Casimir inequalities for the spin-½ Heisenberg chain of linked tetrahedra

Each cell n ∈ ℤ has spins aₙ, bₙ, cₙ and dₙ of length ½ (ħ = 1), and

H = Σₙ [aₙ·bₙ + aₙ·cₙ + aₙ·dₙ + bₙ·cₙ + bₙ·dₙ + cₙ·dₙ − 2 dₙ·aₙ₊₁].

Bound the ground-state energy per cell, e, in exact rationals by adding angular momenta.

Bounds and percentage ranges are rounded outwards (lower ends down, upper ends up). The gap and percentages come from the printed bounds.

Averaged over n, let x = ⟨aₙ·bₙ + aₙ·cₙ + bₙ·dₙ + cₙ·dₙ⟩/4, y = ⟨aₙ·dₙ⟩, z = ⟨bₙ·cₙ⟩ and u = ⟨dₙ·aₙ₊₁⟩, so that e = 4x + y + z − 2u. A block here is two groups of spins, with one coupling inside each and one between them. The pairs in a group of total length A add up to [A(A + 1) − Σs(s + 1)]/2, and groups of lengths A ≥ B have a scalar product in [−B(A + 1), AB]. A block's lowest level, averaged over its images under the lattice's symmetries, is a linear inequality on the means, and a linear program combines these.

Single bonds give x ≥ −3/4, y ≥ −3/4, z ≥ −3/4 and u ≤ 1/4, so e ≥ −3 − 3/4 − 3/4 − 1/2 = −5.

Blocks of three spins:
- (a₁ + b₁ + d₁)² ≥ 3/4 (spin ½ or more) puts its three pairs' sum at or above (3/4 − 3×3/4)/2, so 2x + y ≥ −3/4 (the last optimum had −9/4).
- (a₁ + b₁ + c₁)² ≥ 3/4 (spin ½ or more) puts its three pairs' sum at or above (3/4 − 3×3/4)/2, so 2x + z ≥ −3/4 (was −9/4).
Then e = (2x + y) + (2x + z) − 2u ≥ −3/4 − 3/4 − 1/2 = −2. An optimal point is x = 0, y = −3/4, z = −3/4, u = 1/4. Such blocks of four, five or six gain nothing in x, y, z and u alone.

All two-group blocks of up to six among seven consecutive spins (ordered a₁, b₁, c₁, d₁, a₂, …), with 11 unknowns, stay at −2.

From above, take products of blocks in which two groups at full length are coupled to their least total spin. The projection theorem gives the moments, and a bond between blocks has their product. Periods of 1 and 2 cells were searched.
- Single spins, repeated every cell: point a₁, d₁ up and b₁, c₁ down. Then x = −1/4, y = 1/4, z = 1/4 and u = 1/4, so e ≤ −1.
- Pairs, repeated every cell: couple a₁ with b₁ to a singlet, so that ⟨a₁·b₁⟩ = −3/4; likewise c₁ with d₁. Then x = (−2×3/4 + 2×0)/4 = −3/8, y = 0, z = 0 and u = 0, so e ≤ −3/2 = −1.5.
- Up to four spins: nothing lower was found.

Numerically, weighted clusters of 13 spins certify e ≥ −1.7494 (1 s for the best cluster tried), and a matrix-product state of bond dimension 32 certifies e ≤ −1.7416 (1 s). The gap between the rational bounds −2 and −3/2 is 0.500, about 29% of |e| ≈ 1.7416. By the numerical bounds, the rational lower bound's own error is 50 to 52% of that gap.

The matrix-product state has x = 0.000, y = −0.605, z = −0.750 and u = 0.193 (uncertified). Its excess over −2 is the sum of each inequality's slack times its multiplier:

inequality | slack | multiplier | product
2x + y ≥ −3/4 | 0.145 | 1 | 0.145
2x + z ≥ −3/4 | 0.000 | 1 | 0.000
u ≤ 1/4 | 0.057 | 2 | 0.114

These products, from the rounded means, add up to 0.259.